Casimir inequalities for a spin-(3/2, ½, 3/2, ½) Heisenberg strip with four sites and one pentagon per cell

Each cell n ∈ ℤ has spins aₙ, bₙ, cₙ and dₙ of lengths 3/2, ½, 3/2 and ½ (ħ = 1), and

H = Σₙ [−aₙ·bₙ − dₙ·aₙ₊₁ + aₙ·aₙ₊₁ + bₙ·cₙ + cₙ·dₙ].

Bound the ground-state energy per cell, e, in exact rationals by adding angular momenta.

Bounds are rounded outwards (lower ones down, upper ones up). The gap and percentages come from the printed bounds.

Averaged over n, let x = ⟨aₙ·bₙ + dₙ·aₙ₊₁⟩/2, y = ⟨aₙ·aₙ₊₁⟩ and z = ⟨bₙ·cₙ + cₙ·dₙ⟩/2, so that e = −2x + y + 2z. A block here is two groups of spins, with one coupling inside each and one between them. The pairs in a group of total length A add up to [A(A + 1) − Σs(s + 1)]/2, and groups of lengths A ≥ B have a scalar product in [−B(A + 1), AB]. A block's lowest level, averaged over its images under the lattice's symmetries, is a linear inequality on the means, and a linear program combines these.

Single bonds give x ≤ 3/4, y ≥ −15/4 and z ≥ −5/4, so e ≥ −3/2 − 15/4 − 5/2 = −31/4 = −7.75.

Blocks of three spins:
- a₂·(a₁ + a₃) ≥ −3/2×(3 + 1), so y ≥ −3 (the last optimum had −15/4).
Then e = −2x + y + 2z ≥ −3/2 − 3 − 5/2 = −7. An optimal point is x = 3/4, y = −3, z = −5/4. Such blocks of four, five or six gain nothing in x, y and z alone.

Bring in the uncoupled p = ⟨bₙ·dₙ⟩ and q = ⟨aₙ·dₙ + bₙ·aₙ₊₁⟩/2, which must cancel in the end:
- With a₁ + a₂ of length 0, 1, 2 or 3, −2 b₁·(a₁ + a₂) + a₁·a₂ is at least 0 − 15/4 = −15/4, −1 − 11/4 = −15/4, −2 − 3/4 = −11/4 or −3 + 9/4 = −3/4, so −2x + y − 2q ≥ −15/4.
- With a₁ + d₁ of length 1 or 2, −4 b₁·(a₁ + d₁) + a₁·d₁ is at least −2 − 5/4 = −13/4 or −4 + 3/4 = −13/4, so −4x − 4p + q ≥ −13/4.
- (b₁ + c₁ + d₁)² ≥ 3/4 (spin ½ or more) puts its three pairs' sum at or above (3/4 − 2×3/4 − 15/4)/2, so 2z + p ≥ −9/4.
- With b₁ + d₁ of length 0 or 1, 2 c₁·(b₁ + d₁) + 5 b₁·d₁ is at least 0 − 15/4 = −15/4 or −5 + 5/4 = −15/4, so 4z + 5p ≥ −15/4.
Then e = (1/5)(−2x + y − 2q) + (2/5)(−4x − 4p + q) + (4/5)y + (3/5)(2z + p) + (1/5)(4z + 5p) ≥ −3/4 − 13/10 − 12/5 − 27/20 − 3/4 = −131/20 = −6.55. An optimal point is x = 21/40, y = −3, z = −5/4, p = 1/4, q = −3/20.

All two-group blocks of up to six among nine consecutive spins (ordered a₁, b₁, c₁, d₁, a₂, …), with 20 unknowns, give e ≥ −6.5074 from 8 inequalities, a separate certificate that is not printed. The uncoupled p and q were picked with hindsight, by trying subsets of the means in this program's certificate.

From above, take products of blocks in which two groups at full length are coupled to their least total spin. The projection theorem gives the moments, and a bond between blocks has their product. Periods of 1 and 2 cells were searched.
- Single spins, repeated every two cells: point a₁, b₁, c₁, c₂, d₂ up and d₁, a₂, b₂ down. Then x = 3/4, y = −9/4 and z = (2×3/4 − 2×3/4)/4 = 0, so e ≤ −15/4 = −3.75.
- Pairs, repeated every two cells: couple c₁ with d₁ to total spin 1, pointing down, so that ⟨c₁·d₁⟩ = −5/4, ⟨cᶻ₁⟩ = −5/4 and ⟨dᶻ₁⟩ = 1/4; likewise c₂ with d₂, pointing up; point a₁, b₁ up and a₂, b₂ down. Then x = (2×3/4 − 2×3/8)/4 = 3/16, y = −9/4 and z = (−2×5/8 − 2×5/4)/4 = −15/16, so e ≤ −9/2 = −4.5.
- Up to five spins, repeated every two cells: couple c₁ with b₁ + d₁ (spin 1) to total spin ½, pointing down, so that, for example, ⟨b₁·c₁⟩ = −5/4, ⟨cᶻ₁⟩ = −5/6 and ⟨bᶻ₁⟩ = 1/6; likewise c₂ with b₂ + d₂, pointing up; point a₁ up and a₂ down. Then x = (2×1/4 − 2×1/4)/4 = 0, y = −9/4 and z = −5/4, so e ≤ −19/4 = −4.75.

Numerically, locally translation-invariant density matrices on 8 spins certify e ≥ −6.528 (2 s for the best cluster tried), and a matrix-product state of bond dimension 32 certifies e ≤ −5.686 (1 s). The gap between the rational bounds −6.5074 (from all two-group blocks) and −19/4 is 1.76, about 31% of |e| ≈ 5.686.

The matrix-product state has x = 0.342, y = −2.726, z = −1.138, p = 0.171 and q = −0.230 (uncertified). Its excess over −131/20, which includes its own error, is the sum of each inequality's slack times its multiplier:

inequality | slack | multiplier | product
−2x + y − 2q ≥ −15/4 | 0.800 | 1/5 | 0.160
−4x − 4p + q ≥ −13/4 | 0.968 | 2/5 | 0.387
y ≥ −3 | 0.274 | 4/5 | 0.219
2z + p ≥ −9/4 | 0.145 | 3/5 | 0.087
4z + 5p ≥ −15/4 | 0.053 | 1/5 | 0.011

These products, from the rounded means, add up to 0.864.